Free energy of the spin-½ transverse-field Ising ferromagnet on the CdSO₄ net at T = 3/2

The infinite CdSO₄ net has sites A and B in each cell (x,y,z). The bonds are A–A(0,1,0), A–B, A–B(0,0,−1), B–B(1,0,0) and their translates, where a bare letter means cell 0. Each site has Pauli matrices X, Y, Z, and H is the sum of −XᵢXⱼ over bonds and −Zᵢ over sites. Bound f = −T ln tr e^(−H/T) per site.

Bounds are rounded outwards (lower ones down, upper ones up). Gaps and their scale Δ come from the printed numbers, and Δ is rounded up.

Cover the lattice with copies of a tile of N sites. The product of their Gibbs states gives Nf ≤ −T ln tr e^(−H_tile/T) + ⟨cut bonds⟩ (Gibbs–Bogoliubov). For a lower bound, put bonds related by H's symmetries in one class, and divide each coupling in the tile by the share of its class that the tiles keep. H is then the mean of that tiling's symmetric images, and as f is concave in H, Nf is at least the scaled tile's free energy.

The tile 1 = A, 2 = B has these levels.
even number of ↓: on ↑↑, ↓↓, [−2, −1; −1, 2] gives −√5, √5
odd number of ↓: on ↑↓, ↓↑, [0, −1; −1, 0] gives −1, 1
The trace is e^(1.490712) + e^(2/3) + e^(−2/3) + e^(−1.4907) ≈ 7.1266, and the cut bonds average zero, so f ≤ −1.4728. It lacks a class of bond, and so gives no lower bound.

The tile 1 = A(0,−1,0), 2 = B(0,−1,0), 3 = A, 4 = B, repeated by (1,0,0), (0,2,0) and (0,0,1), has these levels.
even number of ↓: −4.759, −2.064, −1, −0.305, 0.305, 1, 2.064, 4.759
odd number of ↓: −4.064, −2.759, −1.695, −1, 1, 1.695, 2.759, 4.064
With them unrounded, the trace is e^(3.17) + e^(2.71) + e^(1.84) + e^(1.38) + e^(1.13) + … ≈ 60.04, so f ≤ −1.5356. Scaling 1–2, 3–4 by 2 and 1–3 by 4 makes the trace e^(5.801) + e^(5.735) + e^(3.07) + e^(3.00) + e^(2.73) + … ≈ 715.8, so f ≥ −2.4651.

These are the bounds from the most compact tiles found, with times that leave out that search.
N | bonds kept | f ≥ | f ≤ | time
2 | 1 of 4 | – | −1.4728 | <0.01 s
4 | 3 of 8 | −2.4651 | −1.5356 | <0.01 s
6 | 5 of 12 | −2.3896 | −1.5571 | 0.01 s
8 | 8 of 16 | −2.2909 | −1.5995 | 0.04 s

Now order the sites by z, then y, then x, then letter. Give each a shield, a few earlier sites, and let h be its bonds to earlier sites plus its field. By strong subadditivity, f is at least the mean over sites of ⟨h⟩ − T[S(site and shield) − S(shield)]. Each term alone is at least −T ln λmax(R), where R is e^(−h/T) traced over the site.
A has the earlier neighbours A(0,−1,0), B(0,0,−1), and R has eigenvalues 2.461 (×2), 4.665 (×2). Its shield then grows by B(−1,0,0), B(0,1,−1).
B has the earlier neighbours A, B(−1,0,0), and R has eigenvalues 2.461 (×2), 4.665 (×2). Its shield then grows by B(0,−1,0), A(1,−1,0).
So −(3/4) ln(4.665 × 4.665) gives f ≥ −2.32. The Markov entropy decomposition instead minimizes that mean over density matrices that agree wherever their images under H's symmetries overlap, with shields grown to k sites. Its gap to the best tiling's f ≤ −1.5995 is given relative to Δ = 1.12, the most that the best lower bound lets f lie below −T ln 2.
k | unknown averages | f ≥ | gap/Δ | time
2 | 17 | −2.2309 | 56% | 0.1 s
3 | 113 | −2.1738 | 51% | 0.3 s
4 | 482 | −2.1573 | 50% | 2 s

These are some uncertified averages in the density matrices that attain those bounds, with a dash where none of them holds the sites.
average | k = 2 | k = 3 | k = 4
⟨XX⟩ on A, A(0,1,0) | 0.804 | 0.841 | 0.857
⟨XX⟩ on A, B | 0.804 | 0.841 | 0.857
⟨Z⟩ on A | 0.267 | 0.271 | 0.263
⟨XX⟩ on A, B(−1,0,0) | 0.931 | 0.860 | 0.854
⟨XX⟩ on A(0,−1,0), B(−1,0,0) | – | 0.899 | 0.854
⟨XX⟩ on B(0,0,−1), B(−1,0,0) | – | 0.898 | 0.931
⟨XX⟩ on B, B(0,−1,0) | – | 0.790 | 0.853
⟨XX⟩ on B(−1,0,0), B(0,−1,0) | – | 0.838 | 0.929

With translations as the only lattice symmetry, k = 3 gives −2.2065. For comparison, the high-temperature series −T ln 2 − (3/2)T⁻¹ + (11/12)T⁻³ is no bound. It is set beside the bounds on f here.
T | k = 3 ≥ | tiles ≤ | series
6 | −4.438 | −4.323 | −4.405
3 | −2.677 | −2.395 | −2.545
3/2 | −2.174 | −1.599 | −1.768
3/4 | −2.127 | −1.358 | −0.347
3/8 | −2.127 | −1.304 | 13.123